13 repelling beads joined by 26 springs into a circulant graph

Classical beads a to m move in three dimensions. Each of the springs ab, af, ah, ak, bc, bi, bm, cd, cg, ck, de, dh, dm, ef, ei, el, fg, fj, gh, gl, hi, ij, jk, jm, kl, lm has the energy r²/2, and each of the 78 pairs of beads adds 1/r, r being their distance. Springs can cross. Enclose the lowest energy E₀.

Bounds are rounded outwards (lower ones down, upper ones up), the best c down, and energies in other dimensions up. Unless stated otherwise, gaps come from the printed bounds, and shares of the gap are rounded so that they add up.

For any w > 0, 1/r ≥ m(w) − wr²/2 with m = (3/2)w^(1/3), and equality at w = 1/r³. Giving each pair a weight w leaves Σ m(w) plus a quadratic form in the positions, with the matrix Ω = L − L(w), where L is the springs' graph Laplacian and L(w) that of the weights. So Ω ⪰ 0 proves E₀ ≥ Σ m(w).

Equal weights. The degrees are 4, 4, 4, 4, 4, 4, 4, 4, 4, 4, 4, 4, 4, and det(λ − L) = λ(λ³ − 13λ² + 52λ − 65)⁴. Its lowest nonzero root, 2.6228, must cover the eigenvalue 13w of L(w), so w = 0.2017 (rounded down) and E₀ ≥ 68.61.

Paths. There are 26, 52 pairs at graph distances D = 1, 2. Try w = c/D³. By Cauchy–Schwarz a pair's r² is at most D times the sum of r² along a shortest path, so it loads each spring there by c/D², shared equally among such paths. The loads, divided by c, are
ab af ah ak bc bi bm cd cg ck de dh dm ef ei el fg fj gh gl hi ij jk jm kl lm: 1 + 4/4 = 2
Loads up to 1 keep Ω ⪰ 0, so c ≈ 0.5000. The unrounded c gives m ≈ 1.19055, 0.59528 and E₀ ≥ 61.90. Testing Ω directly allows c = 0.669, for 68.21.

Free weights. E is convex in the Gram matrix of the beads, so its minimum in 12 dimensions is easy to find, and its unrounded distances give the best w, here rounded down.
pairs | D | r | w | m | r in 3D
ab af ah ak bc bi bm cd cg ck de dh dm ef ei el fg fj gh gl hi ij jk jm kl lm | 1 | 1.351 | 0.405 | 1.1098 | 1.00–1.66
ac ag ai aj bd bh bj bk ch cl cm dg di dl eg eh ej em fh fi fk fl gk im jl km | 2 | 1.611 | 0.239 | 0.9309 | 1.01–2.21
ad ae al am be bf bg bl ce cf ci cj df dj dk ek fm gi gj gm hj hk hl hm ik il | 2 | 2.152 | 0.1 | 0.6962 | 1.21–2.55
Ω has the diagonal 1.024, 1.024, 1.024, 1.024, 1.024, 1.024, 1.024, 1.024, 1.024, 1.024, 1.024, 1.024, 1.024, and exact elimination finds only the positive pivots 1.02, 0.678, 0.661, 0.619, 0.424, 0.311, 0.348, 0.108, 0.02, 0.02, 0.01, 0.01. So E₀ ≥ 71.15. Weights of 14 digits (0.01 s) give 71.20, and with the best of 150 descents in 3D,
71.20 ≤ E₀ ≤ 74.17.

Relative to the upper bound, the gap is 7.5% with equal weights, 17% with paths, 8.0% with the best c and 4.0% with free weights. The relaxed optimum spans 4 dimensions (numerically), with Σx² = 4.52, 4.52, 4.52, 4.52 along its principal axes. The trial has Σx² = 6.75, 6.10, 5.90. Of the gap, from unrounded values, 2.5% is the quadratic form Ω, and the tangents lose 97.5%, led by the rows of ac (43.5%), ab (31.6%) and ad (22.4%). The best energies found in 1D (108.68) and in 2D (80.29) obey the same bound.